Zero-point energy of ¹²C¹⁴N⁻ from local energies

The ¹Σ⁺ state of ¹²C¹⁴N⁻, not rotating, is modelled in cm⁻¹ on the whole line by

H = −13.8 d²/dx² + V, V = 77200y² + 3000y³ + 3000y⁴, y = 1 − e⁻ˣ < 1.

Here x = 2.3(r − 1.183) for a bond length r in Å, and the reduced mass 6.4622 u gives the kinetic coefficient K = 13.8. V was fitted to CCSD(T)/def2-TZVPPD energies from 1.00 to 1.45 Å (rms error 5 cm⁻¹ about its unrounded minimum) and made to keep a single well outside that range; the rounded numbers define H.

Enclose the lowest eigenvalue E₀, and test the spectroscopic formulas for ¹²C¹⁴N⁻ against it. All claims are about this model, not about experiment.

Bounds, including any figure marked "at least", are rounded outwards (lower ones down, upper ones up). Slacks and percentages come from the printed numbers.

Expanding, V = 77200(x² − 0.9611x³ + 0.5639x⁴ + …). Perturbation theory then gives levels Y₀₀ + ωₑ(v + ½) − ωₑxₑ(v + ½)², with ωₑ = 2√(13.8·77200) = 2064.32556, ωₑxₑ = 12.23027 and Dunham's constant Y₀₀ = 0.12951.

A Morse curve D(y − η)² has levels (2v + 1)√(KD)(1 − η) − K(v + ½)². With D = 76509 and η = −0.0002, V minus that curve is about −0.00306 − 30.6y + 691y² + 3000y³ + 3000y⁴, which is at least −0.32 (lowest at y = 0.020). So

E₀ ≥ √(13.8·76509)·1.0002 − 13.8/4 − 0.32 ≥ 1023.9.

For A = d/dx + W(y), H = K A†A + U with U = V − KW² + K(1 − y)dW/dy, so E₀ ≥ min U. A linear W repeats the Morse comparison. A term wy² in W would cancel the 3000y³ at w ≈ 1.45, and keeps U bounded below for |w| < √(3000/13.8) = 14.7. Take

W = −0.4806 + 74.803y + 1.45y²,
U ≈ 1029.094 − 0.03252y − 38.53y² + 6.384y³ + 2971y⁴.

U has minima 1028.968 at y = −0.081 and 1028.970 at y = 0.080, so E₀ ≥ 1028.96. That removes 95% of the Morse bound's slack. It is still 0.27 under the best upper bound below, 1029.233049. In an uncertified grid solution the discarded K⟨A†A⟩ accounts for 0.00020 cm⁻¹, and the rest is the mean of U above the bound.

From above, take φ = exp(−74.33x − 74.8e⁻ˣ). Integrating by parts, 149.6⟨yⁿ⁺¹⟩ = (0.94 − n)⟨yⁿ⟩ + n⟨yⁿ⁻¹⟩, so ⟨y⟩ = 0.006283, ⟨y²⟩ = 0.0066819719, ⟨y³⟩ = 3.6657×10⁻⁵ and ⟨y⁴⟩ = 0.00013349. The kinetic energy is 13.8·74.33/2, and

E₀ ≤ ⟨H⟩ ≈ 512.87700 + 515.84823 + 0.10997 + 0.40048, at most 1029.2357.

The local energy Hφ/φ ≈ 1029.19 − 61.93y − 11.55y² + 3000y³ + 3000y⁴ has variance σ² = 15.106. Also V ≥ 76600(y + 0.0005)² − 2, which puts E₁ above 3052. Temple's inequality, E₀ ≥ ⟨H⟩ − σ²/(E₁ − ⟨H⟩), then lowers ⟨H⟩ by 15.106/(3052 − 1029.2357) ≈ 0.00747, to E₀ ≥ 1029.2282.

Now multiply φ by a polynomial F(y). Any positive ψ gives Barta's bound E₀ ≥ min Hψ/ψ, which is the factorization with W = −ψ′/ψ; a linear program chooses F for it. Temple's bound uses the F of lowest energy (Ritz's). Each slack is the distance below 1029.233049, relative to the anharmonic shift |E₀ − ωₑ/2| = 2.93.

degree ≤ | Barta | slack | Temple | slack | Ritz (upper) | time
0 | 752.5 | 9440% | 1029.2282 | 0.17% | 1029.2357 | 200 ms
2 | 1025.4 | 131% | 1029.2280 | 0.17% | 1029.2357 | 300 ms
4 | 1028.70 | 18% | 1029.233028 | 0.00072% | 1029.233054 | 400 ms
6 | 1029.209 | 0.82% | 1029.233048 | 3.4×10⁻⁵% | 1029.233049 | 700 ms
8 | 1029.23229 | 0.026% | 1029.233048 | 3.4×10⁻⁵% | 1029.233049 | 1.1 s

Barta's certificate for degree ≤ 6 is F = 1 + 0.010867y − 0.00038y² − 0.4794y³ − 0.729y⁴ − 0.46y⁵ + 0.66y⁶. Its local energy dips to 1029.2103 at y = −0.167, 1029.2096 at y = −0.017 and 1029.2097 at y = 0.119, while φ has an rms width of 0.082 in y. Sturm's theorem shows that neither F nor (H − 1029.209)(Fφ)/φ has a root with y ≤ 1.

Barta's bound passes Temple's for φ alone at degree 8. For ¹²C¹⁴N⁻ the best enclosure is 1029.233048 ≤ E₀ ≤ 1029.233049 cm⁻¹. Hence ωₑ/2 = 1032.16 is too high by at least 2.9, ωₑ/2 − ωₑxₑ/4 = 1029.105 is too low by at least 0.12 and ωₑ/2 − ωₑxₑ/4 + Y₀₀ = 1029.23472 is too high by at least 0.0016.

Gaps and ratios use the printed bounds unless stated. Intermediate decimals and uncertified values are each rounded from full precision. The final lower bound is the table's at degree 6, and the worked certificates are lower rungs.